Density-matrix bounds for CP⁻ as its bond stretches, (10e, 8o)

The bond length is set to r = 1.4, 1.6, 1.9, 2.3, 2.7, 3.2 and 4 Å. At each point H is the Coulomb Hamiltonian of 10 electrons in the 8 natural orbitals of a ¹A₁ CASSCF/cc-pVTZ solution, with 6 inner orbitals (4 a₁, 1 b₁, 1 b₂) kept full. This finite model is defined by its integrals in double precision, and its lower bounds say nothing about the continuum.

Orbitals at 1.6 Å (C2v labels; main atomic weights):
1 (a₁): mainly s (σ); P 3s 74%, C 2s 18%
2 (a₁): σ on C; C 2s 56%, C 2p 31%
3 (a₁): σ; P 3p 52%, C 2p 38%
4 (b₁), 5 (b₂): π; P 3p 61%, C 2p 38%
6 (b₁), 7 (b₂): π*; C 2p 61%, P 3p 38%
8 (a₁): σ*; P 3p 39%, C 2p 26%, C 2s 16%

E(r) is H's lowest singlet eigenvalue, in millihartree (mEh) from −378.541 hartree. The correlation energy will mean its depth below the restricted Hartree–Fock solution of H that is reached from Φ, the closed-shell determinant of these orbitals with most weight in that state. How do the lower bounds hold up along this path, and do MP2 or coupled cluster fall below them?

Energy bounds are rounded outwards (lower ones down, upper ones up), and MP2, CCSD and CCSD(T) energies towards E. The bounds' gaps, and the percentages that follow, come from the printed numbers.

⟨H⟩ is linear in the one- and two-electron density matrices (the moments), so its minimum under conditions that every state obeys is a lower bound, here certified in interval arithmetic. The minimizing moments are called the optimum. With annihilators a, occupations n = a†a and their total N, ⟨B†B⟩ ≥ 0 for any linear combination B of monomials aa (D), a†a† (Q) or a†a (G). For aaa (T1) or a†aa (T2), the three-electron terms cancel in ⟨B†B + BB†⟩ ≥ 0. The moments are spin-invariant, and obey the sum rules ⟨X(N − 10)⟩ = ⟨XS_z⟩ = 0 for X = 1 or a†a.

Full CI gives the trial state Ψ (¹A₁), which is numerically exact, so the gaps below are the lower bounds' own slack.
r | natural occupations | weight of Φ | correlation energy | E ≤
1.4 Å | 2.00 1.99 1.97 1.95 1.95 0.06 0.06 0.03 | 0.93 | 91.5 | −49.444
1.6 Å | 1.99 1.98 1.97 1.93 1.93 0.08 0.08 0.03 | 0.91 | 106 | −107.309
1.9 Å | 2.00 1.98 1.95 1.88 1.88 0.13 0.13 0.06 | 0.86 | 137 | −71.630
2.3 Å | 2.00 1.98 1.89 1.77 1.77 0.24 0.24 0.12 | 0.74 | 184 | 11.79
2.7 Å | 2.00 1.98 1.81 1.53 1.53 0.47 0.47 0.20 | 0.51 | 218 | 69.57
3.2 Å | 2.00 1.99 1.66 1.22 1.22 0.78 0.78 0.35 | 0.25 | 202 | 102.93
4 Å | 2.00 2.00 1.34 1.07 1.07 0.93 0.93 0.66 | 0.12 | 231 | 121.75

Lower bounds, with each gap as a share of the correlation energy:
r | DQ | DQG | DQG+T1 | DQG+T1+T2
1.4 Å | −474 (464%) | −58.43 (9.8%) | −55.21 (6.3%) | −50.020 (0.63%)
1.6 Å | −623 (487%) | −117.49 (9.6%) | −114.38 (6.7%) | −108.171 (0.81%)
1.9 Å | −780 (517%) | −84.90 (9.7%) | −81.59 (7.3%) | −73.294 (1.2%)
2.3 Å | −971 (534%) | −6.55 (10%) | −3.84 (8.5%) | 7.60 (2.3%)
2.7 Å | −1123 (547%) | 46.2 (11%) | 49.1 (9.4%) | 60.36 (4.2%)
3.2 Å | −1249 (669%) | 80.1 (11%) | 82.92 (9.9%) | 91.56 (5.6%)
4 Å | −1415 (665%) | 100.5 (9.2%) | 101.84 (8.6%) | 105.64 (7.0%)
mean seconds | 0.06 | 0.1 | 0.2 | 1.4

Next is the DQG optimum, uncertified. An eigenvalue is the least value of a condition's mean square over B with coefficients of norm 1 (– if above −10⁻⁵).
r | DQG gap | largest difference from Ψ's occupations | T1 eigenvalue | T2 eigenvalue | gap closed by T1
1.4 Å | 8.986 | 0.013 | −0.0068 | −0.010 | 36%
1.6 Å | 10.181 | 0.017 | −0.0083 | −0.014 | 31%
1.9 Å | 13.27 | 0.028 | −0.010 | −0.017 | 25%
2.3 Å | 18.34 | 0.028 | −0.015 | −0.026 | 15%
2.7 Å | 23.37 | 0.045 | −0.028 | −0.057 | 12%
3.2 Å | 22.83 | 0.065 | −0.036 | −0.077 | 12%
4 Å | 21.25 | 0.090 | −0.064 | −0.11 | 6.3%

At 1.6 Å, Ψ has the leading weights |22222000⟩ 0.907, |22211110⟩ 0.022, |22202200⟩ 0.017 (digits are occupations of that point's natural orbitals, in order). The DQG optimum violates T2, for example on orbitals 2 [σ on C], 4 [π] and 7 [π*]. Take B₁ = a†₄↑a₇↑a₂↑ and B₂ = a†₄↓a₇↓a₂↑ (braces are anticommutators).
rounded mean of | Ψ | DQG
{B₁†, B₁} = n₂↑(1−n₄↑)n₇↑ + (1−n₂↑)n₄↑(1−n₇↑) = n₄↑ − n₂↑n₄↑ + n₂↑n₇↑ − n₄↑n₇↑ | 0.0102 | 0.0038
{B₂†, B₂} = n₂↑(1−n₄↓)n₇↓ + (1−n₂↑)n₄↓(1−n₇↓) | 0.0101 | 0.0030
{B₁†, B₂} = −[n₂↑ + (1−n₂↑)]a†₄↓a†₇↑a₇↓a₄↑ = −a†₄↓a†₇↑a₇↓a₄↑ | −0.0034 | −0.0069
In the last column the cross term's size exceeds the Cauchy–Schwarz limit √(0.0038×0.0030) = 0.0034. For B = B₁ + B₂, ⟨B†B + BB†⟩ = 0.0038 + 0.0030 − 2×0.0069 = −0.0070, against 0.0135 in Ψ. Alone, this 2×2 block gives E ≥ −117.42, closing 0.7% of the gap.

That optimum also violates T1, for example on orbitals 2 [σ on C], 4, 5 [π] and 6, 7 [π*]. Take B₁ = a₅↑a₄↑a₂↑ and B₂ = a₇↑a₆↑a₂↑.
rounded mean of | Ψ | DQG
{B₁†, B₁} = n₂↑n₄↑n₅↑ + (1−n₂↑)(1−n₄↑)(1−n₅↑) = 1 − n₂↑ − n₄↑ − n₅↑ + n₂↑n₄↑ + n₂↑n₅↑ + n₄↑n₅↑ | 0.9250 | 0.9173
{B₂†, B₂} = n₂↑n₆↑n₇↑ + (1−n₂↑)(1−n₆↑)(1−n₇↑) | 0.0053 | 0.0013
{B₁†, B₂} = [n₂↑ + (1−n₂↑)]a†₄↑a†₅↑a₇↑a₆↑ = a†₄↑a†₅↑a₇↑a₆↑ | −0.0523 | −0.0510
In the last column the cross term's size exceeds the Cauchy–Schwarz limit √(0.9173×0.0013) = 0.0345. For B = B₁ + 13B₂, ⟨B†B + BB†⟩ = 0.9173 + 169×0.0013 − 26×0.0510 = −0.1890, against 0.4609 in Ψ. Alone, this 2×2 block gives E ≥ −117.46, closing 0.3% of the gap.

At 2.7 Å, where the DQG gap is largest in mEh, Ψ has the leading weights |22222000⟩ 0.509, |22211110⟩ 0.102, |22220020⟩ 0.102. The DQG optimum violates T2, for example on orbitals 3 [σ], 4, 5 [π] and 8 [σ*]. Take B₁ = a†₅↓a₅↑a₃↑, B₂ = a†₄↓a₄↑a₃↑ and B₃ = a†₈↓a₈↑a₃↑.
rounded mean of | Ψ | DQG
{B₁†, B₁} = n₃↑n₅↑(1−n₅↓) + (1−n₃↑)(1−n₅↑)n₅↓ = n₅↓ + n₃↑n₅↑ − n₃↑n₅↓ − n₅↑n₅↓ | 0.059 | 0.072
{B₂†, B₂} = n₃↑n₄↑(1−n₄↓) + (1−n₃↑)(1−n₄↑)n₄↓ | 0.059 | 0.072
{B₃†, B₃} = n₃↑n₈↑(1−n₈↓) + (1−n₃↑)(1−n₈↑)n₈↓ | 0.039 | 0.008
{B₁†, B₂} = [n₃↑ + (1−n₃↑)]a†₄↓a†₅↑a₅↓a₄↑ = a†₄↓a†₅↑a₅↓a₄↑ | −0.050 | −0.068
{B₁†, B₃} = [n₃↑ + (1−n₃↑)]a†₅↑a†₈↓a₈↑a₅↓ = a†₅↑a†₈↓a₈↑a₅↓ | 0.002 | 0.018
{B₂†, B₃} = [n₃↑ + (1−n₃↑)]a†₄↑a†₈↓a₈↑a₄↓ = a†₄↑a†₈↓a₈↑a₄↓ | 0.002 | 0.018
For B = B₁ + B₂ − B₃, the last column gives ⟨B†B + BB†⟩ = 0.072 + 0.072 + 0.008 − 2×0.068 − 2×0.018 − 2×0.018 = −0.056, against 0.049 in Ψ. Alone, this 3×3 block gives E ≥ 46.7, closing 2.1% of the gap.

That optimum also violates T1, for example on orbitals 3 [σ], 4 [π], 6 [π*] and 8 [σ*]. Take B₁ = a₆↓a₆↑a₃↑, B₂ = a₈↑a₆↓a₄↑ and B₃ = a₈↑a₆↑a₄↓.
rounded mean of | Ψ | DQG
{B₁†, B₁} = n₃↑n₆↑n₆↓ + (1−n₃↑)(1−n₆↑)(1−n₆↓) = 1 − n₃↑ − n₆↑ − n₆↓ + n₃↑n₆↑ + n₃↑n₆↓ + n₆↑n₆↓ | 0.185 | 0.197
{B₂†, B₂} = n₄↑n₆↓n₈↑ + (1−n₄↑)(1−n₆↓)(1−n₈↑) | 0.048 | 0.061
{B₃†, B₃} = n₄↓n₆↑n₈↑ + (1−n₄↓)(1−n₆↑)(1−n₈↑) | 0.025 | 0.019
{B₁†, B₂} = −[n₆↓ + (1−n₆↓)]a†₃↑a†₆↑a₈↑a₄↑ = −a†₃↑a†₆↑a₈↑a₄↑ | 0.074 | 0.098
{B₁†, B₃} = [n₆↑ + (1−n₆↑)]a†₃↑a†₆↓a₈↑a₄↓ = a†₃↑a†₆↓a₈↑a₄↓ | −0.006 | −0.028
{B₂†, B₃} = [n₈↑ + (1−n₈↑)]a†₄↑a†₆↓a₆↑a₄↓ = a†₄↑a†₆↓a₆↑a₄↓ | 0.008 | 0.022
For B = B₁ − 2B₂ + 2B₃, the last column gives ⟨B†B + BB†⟩ = 0.197 + 4×0.061 + 4×0.019 − 4×0.098 − 4×0.028 − 8×0.022 = −0.163, against 0.093 in Ψ. Alone, this 3×3 block gives E ≥ 46.4, closing 0.9% of the gap.

At 4 Å, Ψ has the leading weights |22211110⟩ 0.130, |22222000⟩ 0.120, |22220020⟩ 0.098. The DQG optimum violates T1, for example on orbitals 3 [σ], 4, 5 [π], 6, 7 [π*] and 8 [σ*]. Take B₁ = a₈↑a₆↑a₅↑, B₂ = a₇↑a₆↑a₃↑ and B₃ = a₅↑a₄↑a₃↑.
rounded mean of | Ψ | DQG
{B₁†, B₁} = n₅↑n₆↑n₈↑ + (1−n₅↑)(1−n₆↑)(1−n₈↑) = 1 − n₅↑ − n₆↑ − n₈↑ + n₅↑n₆↑ + n₅↑n₈↑ + n₆↑n₈↑ | 0.173 | 0.217
{B₂†, B₂} = n₃↑n₆↑n₇↑ + (1−n₃↑)(1−n₆↑)(1−n₇↑) | 0.163 | 0.184
{B₃†, B₃} = n₃↑n₄↑n₅↑ + (1−n₃↑)(1−n₄↑)(1−n₅↑) | 0.186 | 0.092
{B₁†, B₂} = [n₆↑ + (1−n₆↑)]a†₅↑a†₈↑a₇↑a₃↑ = a†₅↑a†₈↑a₇↑a₃↑ | −0.105 | −0.150
{B₁†, B₃} = [n₅↑ + (1−n₅↑)]a†₆↑a†₈↑a₄↑a₃↑ = a†₆↑a†₈↑a₄↑a₃↑ | −0.099 | 0.018
{B₂†, B₃} = [n₃↑ + (1−n₃↑)]a†₆↑a†₇↑a₅↑a₄↑ = a†₆↑a†₇↑a₅↑a₄↑ | 0.112 | 0.124
For B = B₁ + B₂ − B₃, the last column gives ⟨B†B + BB†⟩ = 0.217 + 0.184 + 0.092 − 2×0.150 − 2×0.018 − 2×0.124 = −0.091, against 0.286 in Ψ. Alone, this 3×3 block gains next to nothing.

MP2, CCSD (iterated from the CISD amplitudes) and CCSD(T) are floating-point values for the same H, on the restricted Hartree–Fock solution that Φ relaxes to. A value below a lower bound is marked with the first rung that shows it. A – means that the method was not run, the reference being too poor, or did not converge. Unmarked values lie above E.
r | HOMO–LUMO gap (hartree) | MP2 | CCSD | CCSD(T)
1.4 Å | 0.59 | −41.1 | −47.4 | −48.54
1.6 Å | 0.52 | −100.1 | −103.7 | −105.92
1.9 Å | 0.41 | −68.3 | −63.2 | −69.0
2.3 Å | 0.31 | 33.1 | 30.3 | 14.8
2.7 Å | 0.26 | 197.7 | 103.1 | 30.5 < DQG
3.2 Å | 0.29 | 267.9 | – | –
4 Å | 0.21 | 310.1 | – | –
CCSD(T) is below this H's exact energy at 2.7 Å, by at least 60.36 − 30.5 = 29.86 mEh (14% of the correlation energy).

One point's lower bound and another's upper bound enclose E(4 Å) − E(1.6 Å), which the trial energies put at 229.059.
conditions | at least | at most | width over that
DQG | 100.5 − (−107.309) = 207.809 | 121.75 − (−117.49) = 239.24 | 14%
DQG+T1 | 101.84 − (−107.309) = 209.149 | 121.75 − (−114.38) = 236.13 | 12%
DQG+T1+T2 | 105.64 − (−107.309) = 212.949 | 121.75 − (−108.171) = 229.921 | 7.4%
DQG proves that 1.6 Å is the lowest of these points in this orbital space, whereas DQ cannot rule out 1.4 Å, 1.9 Å, 2.3 Å, 2.7 Å, 3.2 Å or 4 Å.